Intermediate Hamiltonians for a spiked oscillator

In the continuum in three dimensions, H = −∇² + V(r) (ħ = 1, mass ½), with V(r) = r² + 100/r^(5/2). Bound the lowest level E with ℓ = 0 and with ℓ = 1, by splitting off a solvable harmonic Hamiltonian H₀ and projecting the rest on N functions. Errors, in brackets, are relative to the kinetic energy.

Bounds are rounded outwards (lower ones down, upper ones up). Errors come from the printed numbers.

Write H = H₀ + W with W > 0. By Cauchy–Schwarz, W ≥ Σ|i⟩(B⁻¹)ᵢⱼ⟨j| for any N functions, where Bᵢⱼ = ⟨i|1/W|j⟩. Bazley takes H₀'s lowest eigenstates, so the levels are bounded below by those of an N×N matrix, but capped at the first level of H₀ that is left out. Ritz's upper bound uses ⟨i|W|j⟩ in place of B⁻¹. Integrals and eigenvalues are enclosed in interval arithmetic, and errors are measured from the middle of a validated node count's interval. The tables give that matrix's lowest eigenvalue, the cap, and the resulting bounds.

For ℓ = 0, 17.54189017 < E < 17.54189019, with a kinetic energy near 1.09, and the next level is between 21.754062 and 21.754063, with a kinetic energy near 3.18. The base potential r² leaves W = 100/r^(5/2). H₀'s levels begin 3, 7 and 11, and its first two reduced radial functions are r e^(−r²/2) and (1 − 2r²/3)r e^(−r²/2). In the first, ⟨1/W⟩ ≈ 0.0181484, whose inverse 55.1013 replaces ⟨W⟩ ≈ 409.106. For N = 2, with normalized functions, B ≈ [[0.01814839, −0.01852263], [−0.01852263, 0.05217663]] and B⁻¹ ≈ [[86.4089, 30.6750], [30.6750, 30.0553]].
N | matrix's lowest | cap | lower | Ritz | lower, next level
1 | 58.10 | 7 | 7.0 (967%) | 413 (36300%) | 7.0 (464%)
2 | 22.906 | 11 | 11.00 (600%) | 36.9 (1780%) | 11.0 (338%)
3 | 18.007 | 15 | 15.00 (233%) | 20.29 (252%) | 15.00 (212%)
4 | 17.5234 | 19 | 17.523 (1.7%) | 17.72 (16%) | 19.00 (87%)
6 | 17.5418756 | 27 | 17.541875 (0.0014%) | 17.541902 (0.0011%) | 21.75313 (0.029%)
The cap sets the lower bound on E at N = 1, 2 and 3.

Lowering the base to r² − 6 makes W more nearly constant, but lowers the caps. In its lowest state, ⟨1/W⟩ ≈ 0.01507372, whose inverse 66.3406 replaces ⟨W⟩ ≈ 415.106. For N = 2, with normalized functions, B ≈ [[0.01507372, −0.01296038], [−0.01296038, 0.03499138]] and B⁻¹ ≈ [[97.3392, 36.0533], [36.0533, 41.9322]].
N | matrix's lowest | cap | lower | Ritz | lower, next level
1 | 63.34 | 1 | 1.0 (1520%) | 413 (36300%) | 1.0 (653%)
2 | 24.358 | 5 | 5.0 (1150%) | 36.9 (1780%) | 5.0 (527%)
3 | 18.459 | 9 | 9.00 (784%) | 20.29 (252%) | 9.0 (401%)
4 | 17.5711 | 13 | 13.00 (417%) | 17.72 (16%) | 13.00 (275%)
6 | 17.54188764 | 21 | 17.5418876 (0.00024%) | 17.541902 (0.0011%) | 21.00 (24%)
The cap sets the lower bound on E at N = 1, 2, 3 and 4.
The lowered base gives the better lower bound on E at N = 6.

For ℓ = 1, 17.7709078 < E < 17.7709079, with a kinetic energy near 1.32, and the next level is between 21.978049 and 21.978050, with a kinetic energy near 3.40. With the base r², H₀'s levels begin 5, 9 and 13, and its first two reduced radial functions are r²e^(−r²/2) and (1 − 2r²/5)r²e^(−r²/2). In the first, ⟨1/W⟩ ≈ 0.03327205, whose inverse 30.0553 replaces ⟨W⟩ ≈ 68.1844. For N = 2, with normalized functions, B ≈ [[0.0332721, −0.0263039], [−0.0263039, 0.0707031]] and B⁻¹ ≈ [[42.5782, 15.8405], [15.8405, 20.0368]].
N | matrix's lowest | cap | lower | Ritz | lower, next level
1 | 35.06 | 9 | 9.00 (664%) | 73.2 (4200%) | 9.0 (382%)
2 | 19.954 | 13 | 13.00 (361%) | 25.18 (561%) | 13.00 (264%)
3 | 17.8284 | 17 | 17.00 (58%) | 18.68 (69%) | 17.00 (146%)
4 | 17.76787 | 21 | 17.7678 (0.24%) | 17.786 (1.1%) | 21.00 (29%)
6 | 17.7708554 | 29 | 17.770855 (0.0040%) | 17.771008 (0.0076%) | 21.9766 (0.043%)
The cap sets the lower bound on E at N = 1, 2 and 3.

Lowering the base to r² − 6 makes W more nearly constant, but lowers the caps. In its lowest state, ⟨1/W⟩ ≈ 0.0256558, whose inverse 38.9775 replaces ⟨W⟩ ≈ 74.1844. For N = 2, with normalized functions, B ≈ [[0.02565582, −0.01594339], [−0.01594339, 0.04328868]] and B⁻¹ ≈ [[50.5464, 18.6164], [18.6164, 29.9572]].
N | matrix's lowest | cap | lower | Ritz | lower, next level
1 | 37.98 | 3 | 3.0 (1120%) | 73.2 (4200%) | 3.0 (558%)
2 | 20.871 | 7 | 7.0 (816%) | 25.18 (561%) | 7.0 (441%)
3 | 18.050 | 11 | 11.00 (513%) | 18.68 (69%) | 11.0 (323%)
4 | 17.77214 | 15 | 15.00 (210%) | 17.786 (1.1%) | 15.00 (205%)
6 | 17.7708929 | 23 | 17.770892 (0.0012%) | 17.771008 (0.0076%) | 21.97789 (0.0047%)
The cap sets the lower bound on E at N = 1, 2, 3 and 4.
The lowered base gives the better lower bound on E at N = 6.